A particle on a graph of eight sites and eight bonds with four leads

A particle hops with amplitude −1 along the bonds 1–2, 2–3, 2–4, 3–5, 4–6, 5–7, 6–7, 7–8, and along semi-infinite chains: one at site 2, one at site 3, one at site 5 and one at site 8. The graph's sites have energies ε, and the chains' sites 0. Is the bottom of the spectrum, E₀, a bound state below the band edge −2?
  (a) ε = (0, 1, 1, 0, 0, 0, 1, 0)
  (b) ε = (0, 0, 0, 1, 0, 0, 1, 0)
  (c) ε = (0, 0, 2, 0, 1, 1, 0, 1)
  (d) ε = (0, 1, 0, 0, 0, 0, 0, 0)

Bounds are rounded outwards (lower ones down, upper ones up). Percentages come from the rounded numbers as printed.

(a) No hopping is positive, so for any positive ψ, H minus the ratios Hψ/ψ is a sum of squares. The least ratio is therefore a lower bound, even if ψ is not normalizable. Let ψ change by a factor x with each step out along a chain, where the ratio is then −x − 1/x. With x = 7/10 and ψ = (6, 12, 12, 11, 17, 11, 12, 9), Hψ on the graph is
  −12, 12 − 6 − 12 − 11 − 42/5 = −127/5, 12 − 12 − 17 − 42/5 = −127/5, −12 − 11 = −23, −12 − 12 − 119/10 = −359/10, −11 − 12 = −23, 12 − 17 − 11 − 9 = −25, −12 − 63/10 = −183/10
The least ratio is −127/60 there and −149/70 outside, so E₀ ≥ −149/70 ≥ −2.1286.

For an upper bound, take x = 5/7 and ψ = (2, 4, 4, 4, 6, 4, 4, 3). A chain at site i has the amplitudes ψᵢx, ψᵢx², …, which add ψᵢ²x²/(1 − x²) to the squared norm and −2ψᵢ²x/(1 − x²) to the energy. Over the chains Σψᵢ² = 77, so ⟨H⟩ = [−2(8 + 16 + 16 + 24 + 16 + 24 + 16 + 12) + 16 + 16 + 16 − 77·(35/12)]/[129 + 77·(25/24)] ≤ −2.1059. As that is below −2, the particle binds.

Hence −2.1286 ≤ E₀ ≤ −2.1059, a gap of 21% of the trial state's binding energy (2.1059 − 2 = 0.1059). Numerically (uncertified) E₀ ≈ −2.1084, so the lower bound has 89% of the slack.

(b) With x = 6/11 and ψ = (13, 29, 28, 12, 22, 11, 12, 7), Hψ is
  −29, −13 − 28 − 12 − 174/11 = −757/11, −29 − 22 − 168/11 = −729/11, 12 − 29 − 11 = −28, −28 − 12 − 12 = −52, −12 − 12 = −24, 12 − 22 − 11 − 7 = −28, −12 − 42/11 = −174/11
The least ratio is −757/319 there and −157/66 outside, so E₀ ≥ −157/66 ≥ −2.3788.

For an upper bound, take x = 5/9 and ψ = (2, 5, 5, 2, 4, 2, 2, 1). Over the chains Σψᵢ² = 67, so ⟨H⟩ = [−2(10 + 25 + 10 + 20 + 4 + 8 + 4 + 2) + 4 + 4 − 67·(45/28)]/[83 + 67·(25/56)] ≤ −2.3529. As that is below −2, the particle binds.

Hence −2.3788 ≤ E₀ ≤ −2.3529, a gap of 7.3% of the trial state's binding energy (2.3529 − 2 = 0.3529). Numerically E₀ ≈ −2.3557, so the lower bound has 89% of the slack.

(c) With x = 2/3 and ψ = (10, 20, 8, 12, 6, 6, 7, 3), Hψ is
  −20, −10 − 8 − 12 − 40/3 = −130/3, 16 − 20 − 6 − 16/3 = −46/3, −20 − 6 = −26, 6 − 8 − 7 − 4 = −13, 6 − 12 − 7 = −13, −6 − 6 − 3 = −15, 3 − 7 − 2 = −6
The least ratio is −13/6 there and −13/6 outside, so E₀ ≥ −13/6 ≥ −2.1667.

For an upper bound, take x = 2/3 and ψ = (3, 6, 2, 4, 2, 2, 2, 1). Over the chains Σψᵢ² = 45, so ⟨H⟩ = [−2(18 + 12 + 24 + 4 + 8 + 4 + 4 + 2) + 8 + 4 + 4 + 1 − 45·(12/5)]/[78 + 45·(4/5)] = −81/38 ≤ −2.1315. As that is below −2, the particle binds.

Hence −2.1667 ≤ E₀ ≤ −2.1315, a gap of 27% of the trial state's binding energy (2.1315 − 2 = 0.1315). Numerically E₀ ≈ −2.1403, so the lower bound has 75% of the slack.

(d) With x = 5/9 and ψ = (6, 13, 19, 11, 21, 13, 19, 11), Hψ is
  −13, 13 − 6 − 19 − 11 − 65/9 = −272/9, −13 − 21 − 95/9 = −401/9, −13 − 13 = −26, −19 − 19 − 35/3 = −149/3, −11 − 19 = −30, −21 − 13 − 11 = −45, −19 − 55/9 = −226/9
The least ratio is −45/19 there and −106/45 outside, so E₀ ≥ −45/19 ≥ −2.3685.

For an upper bound, take x = 4/7 and ψ = (2, 5, 7, 4, 8, 5, 7, 4). Over the chains Σψᵢ² = 154, so ⟨H⟩ = [−2(10 + 35 + 20 + 56 + 20 + 56 + 35 + 28) + 25 − 154·(56/33)]/[248 + 154·(16/33)] = −2269/968 ≤ −2.3440. As that is below −2, the particle binds.

Hence −2.3685 ≤ E₀ ≤ −2.3440, a gap of 7.1% of the trial state's binding energy (2.344 − 2 = 0.344). Numerically E₀ ≈ −2.3460, so the lower bound has 92% of the slack.